Squares of differential operators for a position-dependent mass

(a) On the line, with p = −i d/dx, let H = (1/2)px²p + p² + 6x⁴ + 4x². Enclose E₀, the infimum of ⟨H⟩.
(b) As in (a), with H = 3px²p + p² + 6x⁴ + 4x².
(c) As in (a), with H = 4px²p + p² + 6x⁴ + 4x².

Bounds are rounded outwards (lower ones down, upper ones up). Gaps and percentages come from the rounded numbers as printed.

(a) H is real, so take ψ real. Products are reduced by parts: ∫fψψ′ = −½∫f′ψ².

The squares
  6‖x²ψ − (5/24)ψ‖² = ⟨6x⁴ − (5/2)x² + 25/96⟩
  (1/2)‖xψ′‖² = ⟨(1/2)px²p⟩
  ‖ψ′ + (5/2)xψ‖² = ⟨p² + (25/4)x² − 5/2⟩
  (1/4)‖xψ‖² = ⟨(1/4)x²⟩
add up to ⟨H − 215/96⟩, so E₀ ≥ 215/96 > 2.239.

Mixing xψ′ into the squares does better:
  6‖x²ψ + (5/18)xψ′‖² = ⟨(25/54)px²p + 6x⁴ − 5x²⟩
  (1/27)‖xψ′‖² = ⟨(1/27)px²p⟩
  ‖ψ′ + 3xψ‖² = ⟨p² + 9x² − 3⟩
These add up to ⟨H − 3⟩, so E₀ ≥ 3.

The state e^(−3x²/2) has ⟨px²p⟩ = 3/4, ⟨p²⟩ = 3/2, ⟨x⁴⟩ = 1/12 and ⟨x²⟩ = 1/6, so E₀ ≤ 3/8 + 3/2 + 1/2 + 2/3 = 73/24 < 3.042.

So 3.000 ≤ E₀ ≤ 3.042, a gap of 1.5% of the height above the least value of H's Weyl symbol (2.79). Numerically (uncertified) E₀ ≈ 3.0378. On the same scale the lower bounds 2.239 and 3.000 miss it by 29% and 1.4%, and the upper by 0.15%.

(b) The squares
  6‖x²ψ − (5/18)ψ‖² = ⟨6x⁴ − (10/3)x² + 25/54⟩
  3‖xψ′‖² = ⟨3px²p⟩
  ‖ψ′ + (8/3)xψ‖² = ⟨p² + (64/9)x² − 8/3⟩
  (2/9)‖xψ‖² = ⟨(2/9)x²⟩
add up to ⟨H − 119/54⟩, so E₀ ≥ 119/54 > 2.20.

Mixing xψ′ into the squares does better:
  6‖x²ψ + (25/36)xψ′ + (2/9)ψ‖² = ⟨(625/216)px²p + 6x⁴ − (59/6)x² − 17/27⟩
  (23/216)‖xψ′ + (16/23)ψ‖² = ⟨(23/216)px²p − 14/621⟩
  ‖ψ′ + (11/3)xψ‖² = ⟨p² + (121/9)x² − 11/3⟩
  (7/18)‖xψ‖² = ⟨(7/18)x²⟩
These add up to ⟨H − 298/69⟩, so E₀ ≥ 298/69 > 4.31.

The state e^(−3x²/2) has ⟨px²p⟩ = 3/4, ⟨p²⟩ = 3/2, ⟨x⁴⟩ = 1/12 and ⟨x²⟩ = 1/6, so E₀ ≤ 9/4 + 3/2 + 1/2 + 2/3 = 59/12 < 4.92.

So 4.31 ≤ E₀ ≤ 4.92, a gap of 19% of the height above the least value of H's Weyl symbol (3.27). Numerically (uncertified) E₀ ≈ 4.767. On the same scale the lower bounds 2.20 and 4.31 miss it by 79% and 14%, and the upper by 4.7%.

(c) The squares
  6‖x²ψ − (5/18)ψ‖² = ⟨6x⁴ − (10/3)x² + 25/54⟩
  4‖xψ′‖² = ⟨4px²p⟩
  ‖ψ′ + (8/3)xψ‖² = ⟨p² + (64/9)x² − 8/3⟩
  (2/9)‖xψ‖² = ⟨(2/9)x²⟩
add up to ⟨H − 119/54⟩, so E₀ ≥ 119/54 > 2.20.

Mixing xψ′ into the squares does better:
  6‖x²ψ + (29/36)xψ′ + (11/36)ψ‖² = ⟨(841/216)px²p + 6x⁴ − (65/6)x² − 11/12⟩
  (23/216)‖xψ′ + (5/23)ψ‖² = ⟨(23/216)px²p − 5/276⟩
  ‖ψ′ + (23/6)xψ‖² = ⟨p² + (529/36)x² − 23/6⟩
  (5/36)‖xψ‖² = ⟨(5/36)x²⟩
These add up to ⟨H − 329/69⟩, so E₀ ≥ 329/69 > 4.76.

The state e^(−3x²/2) has ⟨px²p⟩ = 3/4, ⟨p²⟩ = 3/2, ⟨x⁴⟩ = 1/12 and ⟨x²⟩ = 1/6, so E₀ ≤ 3 + 3/2 + 1/2 + 2/3 = 17/3 < 5.67.

So 4.76 ≤ E₀ ≤ 5.67, a gap of 27% of the height above the least value of H's Weyl symbol (3.40). Numerically (uncertified) E₀ ≈ 5.401. On the same scale the lower bounds 2.20 and 4.76 miss it by 94% and 19%, and the upper by 7.9%.